¹⁰⁰Zr in the d5/2–s1/2–d3/2–g7/2 shell model with a Gaussian force, spin 1

¹⁰⁰Zr is modelled as ten neutrons outside an inert ⁹⁰Zr core, in the finite basis of the orbits 1d5/2, 2s1/2, 1d3/2 and 0g7/2 at ε = 0, 1.2, 2 and 2.2 MeV. They interact only through the force v exp(−r₁₂²/b²), for oscillator orbitals of length b, with v = −24 MeV in spin singlets and 12 MeV in triplets. Bound E, the lowest of the 1,223 levels with spin I = 1.

Bounds are rounded outwards (lower ones down, upper ones up). Gaps come from the printed numbers, and each set of other percentages is rounded to sum to 100%, counting any unlisted rest.

Some diagonal elements of the interaction V, in MeV:
s1/2–s1/2, J = 0: −1.23
s1/2–d3/2, J = 1, 2: 0.36, −0.29
s1/2–g7/2, J = 3, 4: 0.31, −0.18
d3/2–d3/2, J = 0, 2: −0.51, −0.05
d3/2–g7/2, J = 2…5: −0.34, 0.02, −0.03, 0.27
g7/2–g7/2, J = 0, 2, 4, 6: −0.59, −0.21, −0.03, 0.09
Between J = 0 pairs in d5/2, s1/2, d3/2, g7/2, V ≈ [−1.00, −0.48, −1.21, −0.45; −0.48, −1.23, −0.39, −0.16; −1.21, −0.39, −0.51, −0.23; −0.45, −0.16, −0.23, −0.59].

Average over all determinants of (d5/2)⁶ (s1/2)² (d3/2)². Pair counts times means of the unrounded V are 15·(−0.139) for d5/2–d5/2, 12·(−0.048) for d5/2–s1/2, 12·(−0.155) for d5/2–d3/2, 1·(−1.227) for s1/2–s1/2, 4·(−0.048) for s1/2–d3/2 and 1·(−0.128) for d3/2–d3/2. With Σε = 6.4, this centroid, taken without regard to spin, is 0.33.

H is the sum over 45 pairs of V + (ε₁ + ε₂)/9, whose lowest eigenvalues are at least −2.272 (J = 0), −1.617 (J = 2), −1.041 (J = 4) and −0.653 (J = 0). So E ≥ 45·(−2.272) ≥ −102.24. By Yang's bound one pair state holds at most 10·12/(2·20) = 3 pairs, so filling the multiplets gives E ≥ 3·(−2.272) + 15·(−1.617) + 27·(−1.041) ≥ −59.18.

Minimizing ⟨H⟩ over two-body density matrices that obey necessary conditions gives a lower bound. Coupled to good angular momentum, the matrix has 94 entries, with ⟨I²⟩ = 2 (which fixes the spin only on average). D, Q and G require ⟨O†O⟩ ≥ 0 for O = aa, a†a† and a†a, and T1 and T2 require ⟨O†O + OO†⟩ ≥ 0 for a†a†a† and a†a†a, in blocks labelled by the rank of O. Where a row's optimum clearly violates a block not yet imposed, one is named.
conditions | blocks, largest size | E ≥ | gap | violated eigenvalue | time
D | 7, 8 | −71.72 | 2971% | G(1): −13 | 40 ms
DQ | 14, 8 | −54.57 | 2277% | G(1): −4.0 | 60 ms
DG | 15, 13 | −1.06 | 110% | Q(0): −0.24 | 0.1 s
DQG | 22, 13 | −0.85 | 102% | T2(5/2): −0.020 | 0.1 s
+T1 | 31, 28 | −0.79 | 99% | T2(3/2): −0.015 | 0.3 s
+T2 | 41, 89 | −0.72 | 96% | – | 2 s
From above, diagonalization (16,808 states, 9 s) gives 1.66. So −0.72 ≤ E ≤ 1.66 MeV, with the lower bound from the +T2 row, whose own certificate isn't printed. Gaps to that upper bound are shares of 2.47 MeV, the depth of V's lowest eigenvalue.

In the trial state, the DQG certificate's squares make up its gap of 2.51 MeV (G 93%, Q 4%, D 3%). Of its 8 G blocks, these matter most. Listed, from unrounded values, are the lowest eigenvalue at the DQ optimum, the MeV lost if the block is dropped, its squares' value in the trial state, and the main transitions in its leading square.
block | eigenvalue | loss | value | transitions
(1) | −4.00 | 15 | 1.54 | 33% d5/2→d5/2, 32% d3/2→d5/2, 12% s1/2→s1/2
(3) | −4.00 | 0.48 | 0.41 | 34% d5/2→d5/2, 23% s1/2→d5/2, 13% d5/2→s1/2
(2) | −4.00 | 0.12 | 0.31 | 25% g7/2→d5/2, 23% d3/2→d5/2, 19% g7/2→d3/2
(4) | −3.20 | 0.041 | 0.06 | 42% d3/2→d5/2, 31% g7/2→d5/2, 10% g7/2→s1/2

The orbits' occupations (uncertified), and the number of pairs in the fullest J = 0 state:
optimum | d5/2 | s1/2 | d3/2 | g7/2 | pairs
DQ | 3.00 | 1.00 | 2.00 | 4.00 | 26.38
DQG | 5.74 | 1.85 | 2.22 | 0.19 | 1.42
+T1 | 5.75 | 1.85 | 2.22 | 0.18 | 1.43
+T2 | 5.75 | 1.86 | 2.25 | 0.14 | 1.41
diagonalization | 5.91 | 1.04 | 2.90 | 0.15 | 0.98

The lowest level of each of these spins, with the same H, has these two lower bounds and upper bound:
I | DQG | +T2 | E ≤
0 | −0.89 | −0.75 | −0.73
1 | −0.85 | −0.72 | 1.66
2 | −0.76 | −0.59 | −0.04
3 | −0.62 | −0.37 | 1.25
4 | −0.42 | −0.07 | 1.14
5 | −0.16 | 0.31 | 1.38
6 | 0.15 | 0.76 | 2.30
Above the I = 0 level, I = 2 lies at 0.14 to 0.71, I = 4 lies at 0.66 to 1.89 and I = 3 lies at 0.36 to 2.00 MeV, and I = 1, 5 and 6 lie above it too. A mixture of the I = 0 and 5 trial states has the same ⟨I²⟩ as I = 1 and an energy of at most −0.58, so no further positivity condition could lift that spin's bound above that energy.